The dipole moment μ_z of GeP⁻ from density matrices under an energy cap

GeP⁻ has a bond of 2.08 Å, with z pointing from Ge to P. Ĥ is the Coulomb Hamiltonian of 10 electrons (38 more are frozen) in 8 orbitals: 10σ² 11σ² 12σ² 5π⁴ of Hartree–Fock (RHF) in aug-cc-pVDZ, and the 3 virtual combinations closest to the STO-3G space. Its rounded integrals define a finite-basis problem, not the continuum one. Energies are in mEh, with totals counted from E(RHF) = −2416.099 Eh. The Fock levels are 10σ −578 (63% on P), 11σ −318 (57% on Ge), 12σ −126 (55% on Ge), 5π −102 (63% on P), 6π 346 (63% on Ge) and 13σ 626 (52% on Ge). Percentages are uncertified weights of orbitals on atoms and, below, of vectors in excitations i → a of the RHF determinant (only the largest are listed).

ψ is the lowest of 328 ¹A₁ states (in C₂v), and A is the dipole moment μ_z, Σqz over all charges q, about the centre of nuclear charge (in D). Operators are projected on these states. Enclose ⟨A⟩ in ψ by semidefinite programs over the 352 elements of the one- and two-electron density matrices, given the electron number N, the spin S and an upper bound U on the energy. Bounds are rounded outwards. Widths are taken from the printed bounds; other table entries, intermediate steps and diagnostics use unrounded values.

The one-electron matrix of A has the rounded eigenvalues −9.95, −6.31 (×2), −4.35, 0.54, 2.54 (×2), 6.99, and the frozen electrons add 21.21. Filling the unrounded ones from either end with 5 pairs gives A₋ = −31.6 ≤ A ≤ A₊ = 37.8. Shell by shell, RHF gives 21.213 (frozen electrons) − 2×3.557 (10σ) − 2×1.180 (11σ) − 2×0.658 (12σ) − 4×3.380 (5π) ≈ −3.10. Every state has ⟨O†O⟩ ≥ 0 for O ~ aa (D), a†a† (Q) and a†a (G), and ⟨O†O + OO†⟩ ≥ 0 for aaa (T1) and a†aa (T2). For O ~ a†a that keep its spin and spatial symmetry, the eigenstate ψ also obeys 8 Brillouin equations ⟨[Ĥ, O]⟩ = 0 (B) and, being the lowest, stability, ⟨[O†, [Ĥ, O]]⟩ ≥ 0 (St). So ⟨A⟩ lies between the extremes of A over all density matrices that pass these tests and have ⟨Ĥ⟩ ≤ U; no gap is needed. With U = −68.83, from full CI, verified dual solutions give these intervals, whose widths are in units of 0.519, the distance from RHF's −3.097 to the uncertified true −2.578:
conditions | largest block | seconds | energy ≥ | ⟨A⟩ | width
D and occupations ≤ 2 | 16 | 0.36 | −3205 | [−31.6, 31.9] | 120
DQ | 16 | 0.40 | −373 | [−11.2, 9.7] | 40
DQG | 24 | 1.1 | −75.0 | [−4.3, −0.8] | 6.7
DQG + B | 24 | 1.2 | −75.0 | [−3.01, −2.04] | 1.9
DQG + T1 + T2 | 160 | 28 | −69.25 | [−3.02, −2.11] | 1.8
DQG + T1 + T2 + B | 160 | 29 | −69.25 | [−2.68, −2.45] | 0.44

B removes 72% of the DQG width. It cannot raise the energy bound, since the relaxed set is closed under orbital rotations. T1 and T2 take the distance from that bound to U from 6.17 to 0.42, for which a square-root law predicts a width of 3.5×√(0.42/6.17) ≈ 0.91; it is 0.91. Keeping occupations between 0 and 2, DQG + B gives [−3.1, −1.9] without D, [−3.6, −0.9] without Q and [−6.1, 6.1] without G.

On states of this N and S, with the squares O†O sorted by O's spin, the DQG certificates read, with rounded multipliers, A + 4.3 ⪰ 0.141(U − Ĥ) + squares, whose mean in ψ includes 64% from singlet G, 13% from triplet G and 12% from singlet Q; and −0.8 − A ⪰ 0.143(U − Ĥ) + squares, whose mean in ψ includes 72% from singlet G, 12% from singlet Q and 9.7% from triplet G. DQG's extreme one-electron density matrices (uncertified) differ most in:
element | of A | at the minimum | in ψ | at the maximum
5π–6π | 4.16 | −0.046 | 0.027 | 0.100
12σ–13σ | 4.25 | −0.075 | −0.025 | 0.022
10σ–13σ | 0.36 | 0.006 | −0.005 | −0.017
5π (one orbital) | −3.38 | 1.944 | 1.946 | 1.928
The minimum has |⟨[Ĥ, O]⟩| = 120 for the rotation of 12σ into 13σ, and a violated doublet T2 condition, led by a†(5π) a(5π) a(6π). The maximum has |⟨[Ĥ, O]⟩| = 120 for the rotation of 12σ into 13σ, and a violated doublet T2 condition, led by a†(5π) a(5π) a(6π).

Looser caps give these intervals, beside the extremes over genuine states under the same cap:
cap U | all ¹A₁ states (uncertified) | DQG | DQG + B | DQG + B + St
none | – | [−31.6, 37.8] | [−26.6, 35.5] | [−12.6, 15.6]
0 (RHF) | [−8.4, 3.3] | [−8.6, 3.6] | [−4.5, −0.3] | [−4.5, −0.3]
−63.6 (CISD) | [−4.2, −1.0] | [−5.0, −0.1] | [−3.2, −1.8] | [−3.2, −1.8]
−68.83 (full CI) | [−2.65, −2.50] | [−4.3, −0.8] | [−3.01, −2.04] | [−3.01, −2.04]

Under the RHF and CISD caps, DQG + B gives a narrower interval than perfect knowledge of which density matrices belong to states would. With no cap, B and St leave 41% of DQG's interval, and B alone 89%. The RHF value, −3.097, is first excluded by DQG + B, and DQG + T1 + T2 + B proves that correlation in this space raises ⟨A⟩ by 0.41 to 0.65 D. ⟨A⟩ is negative, as DQG is the first to prove.